SU(4) electrons at fillings 1/3, 4/5 and 11/10 of bilayer graphene's N = 2 Landau level, above a metal gate

Electrons with four degenerate flavours on the infinite plane are confined to bilayer graphene's N = 2 Landau level, with ν particles per flux quantum. Lengths are in magnetic lengths ℓ, and energies in e²/ℓ. A metal plane at distance 6 gives each charge an opposite image. The pair potential is v(r) = 1/r − 1/√(r² + 144), with transform v̂(k) = 2π(1 − exp(−12k))/k. The level's form factor is F = 1 − (1/2)x + (1/16)x², with x = k². We bound ε, the least interaction energy per particle less the uniform mean field, over all flavour states, in this projected model.

Bounds are rounded outwards: lower ones and their terms down, and upper ones (the trial states' energies) up. Gaps and percentages come from the printed numbers.

The guiding centres Rⱼ have a structure factor s = ⟨|Σⱼ exp(ik·Rⱼ)|²⟩/N ≥ 0, averaged over angles and without the mean density's peak. Write x = k² and [f] = ∫s f exp(−x/2) dx. A particle has on average aₘ = 2ν − 2(−1)ᵐ + [Lₘ] ≥ 0 partners of relative angular momentum m, with Laguerre's Lₘ(x). Swapping a pair's flavours gives −(−1)ᵐ, so the SU(4) generators' structure factor, also nonnegative, has moments [Lₘ]′ = 15/2 − (5/4)aₘ for even m and −15/2 + (3/4)aₘ for odd m. With U = (1 − (1/2)x + (1/16)x²)² v̂/(4π), ε = ε₀ + [U]/2, where ε₀ = −½∫U exp(−x/2) dx = −0.33369, rounded down. Since s ≥ 0, any W ≤ U has [W] ≤ [U], and any Y ≥ 0 has [Y] ≥ 0. A certificate is a W whose moment the constraints bound from below. Interval arithmetic proves each inequality for all x > 0.

ν = 1/3.
W = 0.0951L₀ + 0.0492L₁ + 0.0312L₂ + 0.0116L₄ + 0.0009L₅ = 0.188 − 0.1625x + 0.1098x²/2 − 0.0554x³/6 + 0.0161x⁴/24 − 0.0009x⁵/120 ≤ U

x | 0.5 | 1 | 2.4 | 2.6 | 4 | 7.7 | 9.4 | 15
U | 0.4144 | 0.1582 | 0.0083 | 0.0047 | 0 | 0.1319 | 0.5417 | 7.383
W | 0.1194 | 0.0718 | 0.0082 | 0.0041 | −0.0105 | 0.1316 | 0.5295 | 7.206

So [W] = 0.1756 − 0.376ν + 0.0951a₀ + 0.0492a₁ + 0.0312a₂ + 0.0116a₄ + 0.0009a₅, and ε ≥ −0.33369 + 0.02513 = −0.30856.

ν = 4/5. No short certificate was found that gains much.

ν = 11/10. No short certificate was found that gains much.

Upper bounds come from Hartree–Fock states with full flavours and one partly filled. Uniform occupation f of a flavour gives its particles fε₀. Each crystal starts as named and is iterated towards self-consistency, which changes its pattern where marked.

State | ν = 1/3 | ν = 4/5 | ν = 11/10
uniform occupation | −0.1112 | −0.2669 | −0.3063
stripes | −0.2466 (period 4.6) | −0.3023 (period 5.2) | −0.3172 (period 6.6)
triangular Wigner crystal | −0.2725 | −0.3120 (of holes) | −0.3203
triangular crystal of 2-particle bubbles | −0.2428 | −0.2924 (of holes) | −0.3193 (relaxed to a honeycomb)
triangular crystal of 3-particle bubbles | −0.2008 | −0.3088 (of holes, relaxed to another pattern) | –
triangular crystal of 4-particle bubbles | −0.1568 | – | –

Optimized lower bounds follow, first from the pair constraints up to a given m, and last with one group of them left out.

Constraints | ν = 1/3 | ν = 4/5 | ν = 11/10 | Time
s ≥ 0 alone | −0.3337 | −0.3337 | −0.3337 | –
m ≤ 1 | −0.3330 | −0.3337 | −0.3337 | 0.04 s
m ≤ 3 | −0.3215 | −0.3337 | −0.3337 | 0.09 s
m ≤ 5 | −0.3085 | −0.3337 | −0.3337 | 0.08 s
m ≤ 7 | −0.3085 | −0.3335 | −0.3337 | 0.1 s
m ≤ 11 | −0.3082 | −0.3334 | −0.3337 | 0.2 s
m ≤ 15 | −0.3077 | −0.3334 | −0.3337 | 0.2 s
m ≤ 19 | −0.3077 | −0.3334 | −0.3337 | 0.3 s
m ≤ 18 without aₘ ≥ 0 | −0.3337 | −0.3337 | −0.3337 | –
m ≤ 19 without the flavour channel | −0.3077 | −0.3334 | −0.3337 | –

With gaps relative to the best trial energy:
At ν = 1/3, −0.3077 ≤ ε ≤ −0.2725 (13%); at maximal polarization, the pair constraints of the one partly filled flavour give ε ≥ −0.3060.
At ν = 4/5, −0.3334 ≤ ε ≤ −0.3120 (6.9%); at maximal polarization, the pair constraints of the one partly filled flavour give ε ≥ −0.3168.
At ν = 11/10, −0.3337 ≤ ε ≤ −0.3203 (4.2%); at maximal polarization, the pair constraints of the one partly filled flavour give ε ≥ −0.3209.

The first amplitudes at the relaxations' optima are uncertified, and 0 means under 0.0005. They're left out for ν = 4/5 and ν = 11/10.

m | 0 | 1 | 2 | 3 | 4 | 5 | 6 | 7
pseudopotential Vₘ | 0.530 | 0.391 | 0.307 | 0.225 | 0.198 | 0.158 | 0.136 | 0.119
ν = 1/3: aₘ with pair constraints | 0 | 0 | 0 | 1.16 | 0 | 0 | 5.52 | 0
in the best trial state | 0 | 0.28 | 0 | 1.40 | 0 | 2.08 | 0 | 1.52